The curvature of the energy in N for hard-core bosons on two tetrahedra that share a corner

The bonds ⟨ij⟩ are 1–2, 1–3, 1–4, 2–3, 2–4, 3–4, 4–5, 4–6, 4–7, 5–6, 5–7, 6–7. N bosons, at most one to a site, have H = Σ [V nᵢnⱼ − t(bᵢ†bⱼ + bⱼ†bᵢ)]. With E(N) the lowest eigenvalue, is G = E(N + 1) + E(N − 1) − 2E(N) positive?
  (a) N = 3; t = 1; V = 6
  (b) N = 3; t = 1; V = −2

Bounds are rounded outwards (lower ones down, upper ones up). Percentages come from the rounded numbers as printed.

(a) Take N = 2. No off-diagonal element is positive, so by Perron–Frobenius some ground state is nonnegative and has every symmetry. Up to the site permutations (1 5 2 6 3 7) and (1 2), the amplitudes (with their weights) are ψ₁ on 1100000 (6), ψ₂ on 1001000 (6), ψ₃ on 1000100 (9). The weight w counts the configurations that share an amplitude. H is symmetric for the squared norm Σ wψ², and ⟨H⟩ = Σ wψ(Hψ)/Σ wψ². On the amplitudes, H acts as
  (Hψ)₁ = 4ψ₁ − 2ψ₂
  (Hψ)₂ = −2ψ₁ + 4ψ₂ − 3ψ₃
  (Hψ)₃ = −2ψ₂ − 4ψ₃
For any positive ψ, the lowest level is a weighted average of the entry-by-entry ratios Hψ/ψ, as the overlap of ψ with that nonnegative ground state shows. So the least ratio is a lower bound (Barta), while ⟨H⟩ is an upper bound. ψ = (3, 11, 30) gives Hψ = (−10, −52, −142), with ratios of about −3.33, −4.73, −4.73. The least gives E(2) ≥ −71/15 ≥ −4.7334, and ⟨H⟩ = (−180 − 3432 − 38340)/(54 + 726 + 8100) = −874/185 ≤ −4.7243.

Take N = 3. The amplitudes (with their weights) are ψ₁ on 1110000 (2), ψ₂ on 1101000 (6), ψ₃ on 1100100 (18), ψ₄ on 1001100 (9). Now
  (Hψ)₁ = 18ψ₁ − 3ψ₂
  (Hψ)₂ = −ψ₁ + 16ψ₂ − 3ψ₃
  (Hψ)₃ = −ψ₂ + 2ψ₃ − 2ψ₄
  (Hψ)₄ = −4ψ₃ + 8ψ₄
ψ = (1, 4, 20, 11) gives Hψ = (6, 3, 14, 8), with ratios of about 6, 0.75, 0.7, 0.73. The least gives E(3) ≥ 7/10 = 0.7, and ⟨H⟩ = (12 + 72 + 5040 + 792)/(2 + 96 + 7200 + 1089) = 5916/8387 ≤ 0.7054.

Take N = 4. The amplitudes (with their weights) are ψ₁ on 1111000 (2), ψ₂ on 1110100 (6), ψ₃ on 1101100 (18), ψ₄ on 1100110 (9). Now
  (Hψ)₁ = 36ψ₁ − 3ψ₂
  (Hψ)₂ = −ψ₁ + 16ψ₂ − 3ψ₃
  (Hψ)₃ = −ψ₂ + 20ψ₃ − 2ψ₄
  (Hψ)₄ = −4ψ₃ + 8ψ₄
ψ = (1, 1, 2, 12) gives Hψ = (33, 9, 15, 88), with ratios of about 33, 9, 7.5, 7.33. The least gives E(4) ≥ 22/3 ≥ 7.3333, and ⟨H⟩ = (66 + 54 + 540 + 9504)/(2 + 6 + 72 + 1296) = 2541/344 ≤ 7.3867.

Hence G ≥ 7.3333 − 4.7334 − 2·0.7054 = 1.1891 and G ≤ 7.3867 − 4.7243 − 2·0.7 = 1.2624, a range of 6.0% of the uncertified numerical value 1.214. So G > 0, and at any chemical potential μ strictly between 5.4388 and 6.6279, E − μN is lower at N = 3 than at 2 or 4.

(b) Take N = 2. Up to the site permutations (1 5 2 6 3 7) and (1 2), the amplitudes (with their weights) are ψ₁ on 1100000 (6), ψ₂ on 1001000 (6), ψ₃ on 1000100 (9). Now
  (Hψ)₁ = −4ψ₁ − 2ψ₂
  (Hψ)₂ = −2ψ₁ − 4ψ₂ − 3ψ₃
  (Hψ)₃ = −2ψ₂ − 4ψ₃
ψ = (12, 19, 12) gives Hψ = (−86, −136, −86), with ratios of about −7.17, −7.16, −7.17. The least gives E(2) ≥ −43/6 ≥ −7.1667, and ⟨H⟩ = (−6192 − 15504 − 9288)/(864 + 2166 + 1296) = −5164/721 ≤ −7.1622.

Take N = 3. The amplitudes (with their weights) are ψ₁ on 1110000 (2), ψ₂ on 1101000 (6), ψ₃ on 1100100 (18), ψ₄ on 1001100 (9). Now
  (Hψ)₁ = −6ψ₁ − 3ψ₂
  (Hψ)₂ = −ψ₁ − 8ψ₂ − 3ψ₃
  (Hψ)₃ = −ψ₂ − 6ψ₃ − 2ψ₄
  (Hψ)₄ = −4ψ₃ − 8ψ₄
ψ = (15, 23, 15, 23) gives Hψ = (−159, −244, −159, −244), with ratios of about −10.6, −10.61, −10.6, −10.61. The least gives E(3) ≥ −244/23 ≥ −10.6087, and ⟨H⟩ = (−4770 − 33672 − 42930 − 50508)/(450 + 3174 + 4050 + 4761) = −8792/829 ≤ −10.6055.

Take N = 4. The amplitudes (with their weights) are ψ₁ on 1111000 (2), ψ₂ on 1110100 (6), ψ₃ on 1101100 (18), ψ₄ on 1100110 (9). Now
  (Hψ)₁ = −12ψ₁ − 3ψ₂
  (Hψ)₂ = −ψ₁ − 8ψ₂ − 3ψ₃
  (Hψ)₃ = −ψ₂ − 12ψ₃ − 2ψ₄
  (Hψ)₄ = −4ψ₃ − 8ψ₄
ψ = (3, 2, 3, 2) gives Hψ = (−42, −28, −42, −28), and the ratios are all equal, so E(4) = −14.

Hence G ≥ −14 − 7.1667 − 2·(−10.6055) = 0.0443 and G ≤ −14 − 7.1622 − 2·(−10.6087) = 0.0552, a range of 22% of the numerical value 0.0488. So G > 0, and at any chemical potential μ strictly between −3.4388 and −3.3945, E − μN is lower at N = 3 than at 2 or 4.